Error bounds on the number of promoted electrons in fluorosilane

Fluorosilane, H₃SiF, has Si–F in that order along the threefold axis z, and one H in the yz plane. It has Si–H = 1.49 Å, Si–F = 1.63 Å and ∠HSiF = 109°. Ĥ is the Coulomb Hamiltonian of 6 electrons (20 more are frozen) in 9 orbitals: 7a₁² 3e⁴ of Hartree–Fock (RHF) in cc-pVDZ, and the span of their 6 most occupied MP2 natural virtuals. Its rounded integrals define a finite-basis problem, not the continuum one. Energies are in mEh, with totals counted from E(RHF) = −390.162 Eh. The Fock levels are 7a₁ −632 (44% on F), 3e −490 (64% on H), 8a₁ 437 (72% on Si), 4e 480 (62% on Si), 9a₁ 503 (53% on Si) and 5e 621. Percentages are uncertified weights of orbitals on sets of like atoms and, below, of vectors in excitations i → a of the RHF determinant (only the largest are listed).

ψ is the lowest of 1292 ¹A′ states (in Cs), and A is the number of promoted electrons, the total occupation of the orbitals that RHF leaves empty. Operators are projected on these states. Enclose ⟨A⟩ in ψ from the means E, a and standard deviations σ, Δ of Ĥ, A in trial states φ: configuration interaction truncated by excitation rank. A sharp floor under the second level may be used. Bounds are rounded outwards. Widths are taken from the printed bounds; other table entries, intermediate steps and diagnostics use unrounded values.

As an exception, ratios quoted in the text come from the printed numbers. Bounds on sin θ are rounded up, and the worst-case cos θ down.

The one-electron matrix of A has the rounded eigenvalues 0 (×3), 1 (×6). Filling the unrounded ones from either end with 3 pairs gives A₋ = 0 ≤ A ≤ A₊ = 6. The determinant is an eigenstate of A, with Δ = 0, and its σ² = 250² is 20% 3e² → 4e², 15% 3e² → 5e² and 10% 7a₁ 3e → 4e 9a₁. The second ¹A′ level (89% 3e → 8a₁), rounded down, is β = 572. A verified Cholesky factorization of Ĥ − β plus a rank-one term proves that only ψ lies below it (this step needs the whole matrix, and is not timed below).

Write ψ = φ cos θ + χ sin θ, with χ ⊥ φ. Any admixture of levels above β adds to the spread of φ's energy, so (Temple, Eckart) tan θ ≤ σ/(β − E), which for CISD is 50.04/(572 + 40.2): at worst, sin θ = 0.08147 and cos θ = 0.9966. If B ⪰ 0 has mean b in φ, Cauchy–Schwarz gives ⟨B⟩ ≥ ⟨ψ|B|φ⟩²/b ≥ (b cos θ − Δ sin θ)²/b for a positive bracket (Weinhold). Here a = 0.052 and Δ = 0.3172. For B = A the bracket is 0.052×0.9966 − 0.3172×0.08147 = 0.026, so ⟨A⟩ ≥ 0.026²/0.052 ≈ 0.01. For B = 6 − A the bracket is 5.948×0.9966 − 0.3172×0.08147 = 5.902, so ⟨A⟩ ≤ 6 − 5.902²/5.948 ≈ 0.15.

The same steps for each trial state, with the milliseconds taken to find it, give:
φ | dimension | ms | E | σ | a | Δ | sin θ ≤ | lower | upper
RHF | 1 | <0.1 | 0.0 | 250 | 0.000 | 0 | 0.401 | A₋ | 0.97
CISD | 102 | 0.8 | −40.2 | 50.0 | 0.052 | 0.317 | 0.0815 | 0.01 | 0.15
CISDT | 394 | 8 | −40.5 | 42.1 | 0.053 | 0.322 | 0.0687 | 0.01 | 0.13
CISDTQ | 879 | 67 | −41.1 | 4.79 | 0.055 | 0.331 | 0.00782 | 0.050 | 0.061
CISDTQ5 | 1197 | 200 | −41.1 | 2.87 | 0.0552 | 0.331 | 0.00468 | 0.0521 | 0.0585

Every other configuration has A ≥ 1, so the RHF determinant has a weight of at least 0.9415 in ψ. The width at CISDTQ5 is 12% of 0.0553, the distance from RHF's 0 to the uncertified true 0.0553.

Diagonalization (uncertified) gives E₀ = −41.13 and ⟨A⟩ = 0.05525, and locates the slack. For some of the trial states, the table compares the bound on sin θ that an exact E₀ would allow with the true value, and then shows what the error χ is made of and how much it changes ⟨A⟩:
φ | E − E₀ | Eckart's √((E − E₀)/(β − E₀)) | true sin θ | χ | cosine of χ and (A − a)φ | linear term, sin 2θ ⟨χ, Aφ⟩ | ⟨A⟩ − a
CISD | 0.91 | 0.039 | 0.019 | 56% quadruples | 0.19 | 0.0023 | 0.0036
CISDT | 0.60 | 0.032 | 0.015 | 96% quadruples | 0.16 | 0.0015 | 0.0023
CISDTQ | 0.0056 | 0.0031 | 0.0012 | 70% 5-fold excitations | 0.037 | 2.9×10⁻⁵ | 3.6×10⁻⁵
CISDTQ5 | 0.0018 | 0.0018 | 0.00064 | 99% 6-fold excitations | 0.022 | 9.3×10⁻⁶ | 1.2×10⁻⁵

At CISDT, the bound on sin θ is 4.6 times the truth: it allows for an error only 613 above E₀, while the root-mean-square excitation is 2900. For CISDT, (A − a)φ is 96% doubles and χ mainly quadruples, and taking the two as parallel overstates the linear term 6.2-fold.

With CISDTQ5's sin θ ≤ 0.00468, other observables are bounded too:
observable | range | RHF | a | Δ | lower | upper
spatial extent, Σr² over the 6 active electrons, about the centre of nuclear charge (in a₀²) | [39.2, 91.7] | 60.52 | 60.53 | 8.67 | 60.45 | 60.62
dipole moment μ_z, Σqz over all charges q, about the centre of nuclear charge (in D) | [−12.5, 12] | −1.695 | −1.649 | 3.98 | −1.687 | −1.611

Varying Si–F, with new orbitals, CISDTQ5 gives:
Si–F | β − E | σ | sin θ ≤ | range | a | Δ | lower | upper
1.40 Å | 567 | 3.52 | 0.00622 | [0, 6] | 0.0584 | 0.340 | 0.0542 | 0.0629
1.63 Å | 613 | 2.87 | 0.00468 | [0, 6] | 0.0552 | 0.331 | 0.0521 | 0.0585
1.90 Å | 656 | 3.03 | 0.00462 | [0, 6] | 0.0576 | 0.338 | 0.0545 | 0.0609
2.60 Å | 155 | 15.6 | 0.101 | [0, 6] | 0.14 | 0.506 | 0.05 | 0.31